Lowest level of a quantum-well structure with 250 meV barriers

In this cross-section the outer rectangles reach to infinity. The inner columns are 3, 6 and 3 nm wide, and the inner rows, from the top, 6 and 4 nm high.

  1    2   [3]   4    5
  6   [7]  [8]  [9]  10
 11  [12]  13  [14]  15
 16  [17]  18   19   20

Brackets mark the well material, with V = 0 and effective mass m = 0.067. Elsewhere V = 250 meV and m = 0.092. Bound the lowest level E of −∇·c∇ + V in the plane, where c = (38.1/m) meV·nm², and its binding energy below the continuum of the quantum wells. Where is the coarse lower bound's slack?

Bounds, including those on the binding energy, are rounded outwards (lower ones down, upper ones up). Gaps and binding energies come from the printed bounds.

In meV and nm, c = 568.7 in the well and 414.1 outside. Motion along any one column or row costs at least that line's one-dimensional lowest level ε.

line | well widths | ε ≥
column 1, 6, 11, 16 | no well | 250
column 2, 7, 12, 17 | unbounded | 0
column 3, 8, 13, 18 | unbounded | 0
column 4, 9, 14, 19 | 10 nm | 30.5
column 5, 10, 15, 20 | no well | 250
row 1, 2, 3, 4, 5 | 6 nm | 61
row 6, 7, 8, 9, 10 | 12 nm | 23.2
row 11, 12, 13, 14, 15 | 3 nm and 3 nm | 122.8
row 16, 17, 18, 19, 20 | 3 nm | 125.4

The outermost lines put the continuum's edge between 61.0678 and 61.0679. With ε as the potential along the other axis, and the smaller c throughout, the adiabatic bound is E ≥ 22.5 by columns and 51.0 by rows. Hard walls around a 6 nm strip give E ≤ 568.7×π²/36 ≤ 156.0, too high to show binding.

Hersch's method gives each shared border its own number p, and adds p∫ψ² over that border to the energy on one side and −p∫ψ² on the other, which changes nothing in total. Each rectangle then separates into intervals with these Robin coefficients at their ends (c∂ψ/∂n + pψ = 0), and E is at least the lowest rectangle's level. The table gives each interval's two coefficients and its ground state, with rounded constants and coordinates measured within the rectangle, and adds up the exact levels, each rounded down.

rectangle | x ends: ground state | y ends: ground state | level ≥
1 | (open, −242): exp(0.584x) | (−146, open): exp(−0.353y) | 250 − 141.5 − 51.5 = 57.0
2 | (242, −268): cosh(0.649x + 1.5) | (−92, open): exp(−0.222y) | 250 − 174.2 − 20.5 = 55.3
3 | (268, 268): cos(0.323x − 0.97) | (−48, open): exp(−0.0844y) | 59.4 − 4.1 = 55.3
4 | (−268, 242): cosh(0.649(3−x) + 1.5) | (−92, open): exp(−0.222y) | 250 − 174.2 − 20.5 = 55.3
5 | (−242, open): exp(−0.584x) | (−146, open): exp(−0.353y) | 250 − 141.5 − 51.5 = 57.0
6 | (open, −304): exp(0.734x) | (84, 146): cos(0.264y − 0.66) | 250 − 223.2 + 28.8 = 55.6
7 | (304, −80): sin(0.200x + 0.36) | (156, 92): cos(0.241y − 0.85) | 22.7 + 32.8 = 55.5
8 | (80, 80): cos(0.202x − 0.61) | (256, 48): sin(0.238y + 0.49) | 23.3 + 32.1 = 55.4
9 | (−80, 304): sin(0.200(3−x) + 0.36) | (162, 92): cos(0.242y − 0.87) | 22.7 + 33.4 = 56.1
10 | (−304, open): exp(−0.734x) | (92, 146): cos(0.269y − 0.69) | 250 − 223.2 + 29.8 = 56.6
11 | (open, −274): exp(0.662x) | (136, −84): sinh(0.174y + 0.59) | 250 − 181.3 − 12.6 = 56.1
12 | (274, 88): cos(0.409x − 0.87) | (204, −156): sinh(0.265y + 0.94) | 95.2 − 39.8 = 55.4
13 | (−88, −82): cosh(0.292(6−x) − 0.83) | (162, −256): cosh(0.620y + 0.74) | 250 − 35.3 − 159.3 = 55.4
14 | (82, 274): cos(0.405x − 0.34) | (348, −162): sinh(0.256y + 0.45) | 93.1 − 37.4 = 55.7
15 | (−274, open): exp(−0.662x) | (222, −92): sinh(0.170y + 0.33) | 250 − 181.3 − 12.0 = 56.7
16 | (open, −248): exp(0.599x) | (open, −136): exp(0.328y) | 250 − 148.6 − 44.7 = 56.7
17 | (248, 226): cos(0.478x − 0.74) | (open, −204): exp(0.359y) | 129.8 − 73.2 = 56.6
18 | (−226, −198): cosh(0.562(6−x) − 1.3) | (open, −162): exp(0.391y) | 250 − 130.8 − 63.4 = 55.8
19 | (198, 176): cos(0.494x − 0.77) | (open, −348): exp(0.840y) | 250 + 100.8 − 292.5 = 58.3
20 | (−176, open): exp(−0.425x) | (open, −222): exp(0.536y) | 250 − 74.8 − 119.1 = 56.1

Hence E ≥ 55.3, set by rectangles 2, 3 and 4. Subdividing tightens this. Each row below uses the optimal p on its grid for the lower bound, and Rayleigh–Ritz with piecewise biquadratic functions for the upper one. Those end in exponential tails.

parts per inner side | per open side | numbers p | lower | upper | gap/binding | time
1 | 1 | 31 | 55.48 | 58.68 | 77% | 8 ms
2 | 2 | 142 | 56.47 | 57.02 | 13% | 20 ms
4 | 4 | 604 | 56.77 | 56.92 | 3.6% | 40 ms
8 | 8 | 2488 | 56.865 | 56.902 | 0.89% | 0.2 s
16 | 17 | 10676 | 56.8912 | 56.9004 | 0.22% | 1.1 s

It binds by 4.1674 to 4.1767 meV (the table divides by the first), where the adiabatic bound allows 10.1 and the certificate 5.8.

With undivided rectangles, the best p makes all 20 levels equal, and their Lagrange multipliers act as probabilities. On the best trial state the 20 inequalities have a total slack of 56.9004 − 55.48 ≈ 1.4. The shares, uncertified, are:

rectangle | multiplier | trial probability | slack
3 | 41.3% | 42.2% | 10.8%
8 | 34.5% | 34.7% | 14.9%
7 | 7.5% | 6.8% | 10.3%
9 | 7.4% | 6.7% | 9.9%
2 | 2.3% | 2.6% | 20.6%
4 | 2.3% | 2.6% | 20.5%
13 | 1.3% | 1.4% | 7.0%
12 | 1.0% | 0.8% | 2.2%
14 | 0.9% | 0.7% | 1.8%
6, 10 (each) | 0.5% | 0.5% | 0.3%
1, 5 (each) | 0.1% | 0.1% | 0.5%
the other seven together | 0.4% | 0.3% | 0.4%
sum as rounded | 100.1% | 100.0% | 100.0%